Testing ten moments of four fermion modes

The c are fermion operators, and n = c†c. Does any state have these means?
  (a) ⟨n₁⟩ = 0.6, ⟨n₂⟩ = 0.15, ⟨n₃⟩ = 0.25, ⟨n₁n₃⟩ = 0.2, ⟨n₂n₃⟩ = 0.05, ⟨n₂n₄⟩ = 0.15, ⟨n₃n₄⟩ = 0.2, ⟨n₁c†₂c₄⟩ = −0.15, ⟨n₃c†₂c₄⟩ = 0.1, ⟨n₄c†₂c₃⟩ = 0.1
  (b) ⟨n₁⟩ = 1, ⟨n₂⟩ = 0.5, ⟨n₃⟩ = 0.2, ⟨n₁n₃⟩ = 0.15, ⟨n₂n₃⟩ = 0, ⟨n₂n₄⟩ = 0.35, ⟨n₃n₄⟩ = 0.15, ⟨n₁c†₂c₄⟩ = 0.1, ⟨n₃c†₂c₄⟩ = 0.3, ⟨n₄c†₂c₃⟩ = −0.35
  (c) ⟨n₁⟩ = 0.45, ⟨n₂⟩ = 0.7, ⟨n₃⟩ = 0.15, ⟨n₁n₃⟩ = 0.05, ⟨n₂n₃⟩ = 0.05, ⟨n₂n₄⟩ = 0.45, ⟨n₃n₄⟩ = 0.05, ⟨n₁c†₂c₄⟩ = −0.2, ⟨n₃c†₂c₄⟩ = 0.05, ⟨n₄c†₂c₃⟩ = 0.15
  (d) ⟨n₁⟩ = 0.7, ⟨n₂⟩ = 0.2, ⟨n₃⟩ = 0.6, ⟨n₁n₃⟩ = 0.4, ⟨n₂n₃⟩ = 0.1, ⟨n₂n₄⟩ = 0, ⟨n₃n₄⟩ = 0.1, ⟨n₁c†₂c₄⟩ = 0, ⟨n₃c†₂c₄⟩ = −0.3, ⟨n₄c†₂c₃⟩ = 0

(a) For A = x₁·n₁c₂ + x₂·n₂c₄ + x₃·c†₂c₄c₃ + x₄·n₃c₂ with real x, every state has ⟨A†A + AA†⟩ = xᵀMx ≥ 0 (the T2 condition). Here Mᵢⱼ is the real part of ⟨Oᵢ†Oⱼ + OⱼOᵢ†⟩, for the operators O in A. The given means are real, so the adjoint of each operator has the same mean:
  M₁₁ = ⟨n₁⟩; M₁₂ = −⟨n₁c†₂c₄⟩; M₁₃ = 0; M₁₄ = ⟨n₁n₃⟩
  M₂₂ = ⟨n₂⟩; M₂₃ = −⟨n₄c†₂c₃⟩; M₂₄ = −⟨n₃c†₂c₄⟩
  M₃₃ = ⟨n₂⟩ − ⟨n₂n₃⟩ − ⟨n₂n₄⟩ + ⟨n₃n₄⟩; M₃₄ = 0
  M₄₄ = ⟨n₃⟩
With the given numbers, M = [[0.6, 0.15, 0, 0.2], [0.15, 0.15, −0.1, −0.1], [0, −0.1, 0.15, 0], [0.2, −0.1, 0, 0.25]]. No principal 2 × 2 minor is negative. Completing squares,
  20xᵀMx = (1/3)(−2x₂ + 3x₃)² + (1/15)(9x₁ + 5x₂ − 6x₄)² + (1/65)(38x₁ + 13x₄)² − (203/13)x₁².

The squared forms are independent, so a negative coefficient makes xᵀMx negative for some x, and no state has these means. For example, A = n₁c₂ − 2n₂c₄ − n₃c₂ − c†₂c₄c₃ demands ⟨n₁⟩ + 5⟨n₂⟩ + ⟨n₃⟩ − 2⟨n₁n₃⟩ − ⟨n₂n₃⟩ − ⟨n₂n₄⟩ + ⟨n₃n₄⟩ + 4⟨n₁c†₂c₄⟩ − 4⟨n₃c†₂c₄⟩ − 4⟨n₄c†₂c₃⟩ ≥ 0, but 0.6 + 5·0.15 + 0.25 − 2·0.2 − 0.05 − 0.15 + 0.2 + 4·(−0.15) − 4·0.1 − 4·0.1 = −0.2.

(b) With the given numbers, M = [[1, −0.1, 0, 0.15], [−0.1, 0.5, 0.35, −0.3], [0, 0.35, 0.3, 0], [0.15, −0.3, 0, 0.2]]. Completing squares,
  20xᵀMx = (1/6)(7x₂ + 6x₃)² + (1/4)(3x₁ − 6x₂ + 4x₄)² + (1/284)(71x₁ + 10x₂)² − (3203/426)x₂².

No state has these means: A = n₂c₄ + n₃c₂ − c†₂c₄c₃ demands 2⟨n₂⟩ + ⟨n₃⟩ − ⟨n₂n₃⟩ − ⟨n₂n₄⟩ + ⟨n₃n₄⟩ − 2⟨n₃c†₂c₄⟩ + 2⟨n₄c†₂c₃⟩ ≥ 0, but 2·0.5 + 0.2 − 0.35 + 0.15 − 2·0.3 + 2·(−0.35) = −0.3.

(c) With the given numbers, M = [[0.45, 0.2, 0, 0.05], [0.2, 0.7, −0.15, −0.05], [0, −0.15, 0.25, 0], [0.05, −0.05, 0, 0.15]]. Completing squares,
  20xᵀMx = (1/5)(−3x₂ + 5x₃)² + (1/3)(x₁ − x₂ + 3x₄)² + (13/6)(2x₁ + x₂)² + (97/10)x₂².

No square has a negative coefficient, which proves nothing by itself. But the means are those of 2|1100⟩ − |1010⟩ − 2|1001⟩ − |0110⟩ + 3|0101⟩ + |0011⟩ (created in the order of the modes), of squared norm 20.

(d) With the given numbers, M = [[0.7, 0, 0, 0.4], [0, 0.2, 0, 0.3], [0, 0, 0.2, 0], [0.4, 0.3, 0, 0.6]]. Completing squares,
  10xᵀMx = 2x₃² + (1/2)(2x₂ + 3x₄)² + (1/6)(8x₁ + 3x₄)² − (11/3)x₁².

No state has these means: A = n₁c₂ + 2n₂c₄ − 2n₃c₂ demands ⟨n₁⟩ + 4⟨n₂⟩ + 4⟨n₃⟩ − 4⟨n₁n₃⟩ − 4⟨n₁c†₂c₄⟩ + 8⟨n₃c†₂c₄⟩ ≥ 0, but 0.7 + 4·0.2 + 4·0.6 − 4·0.4 + 8·(−0.3) = −0.1.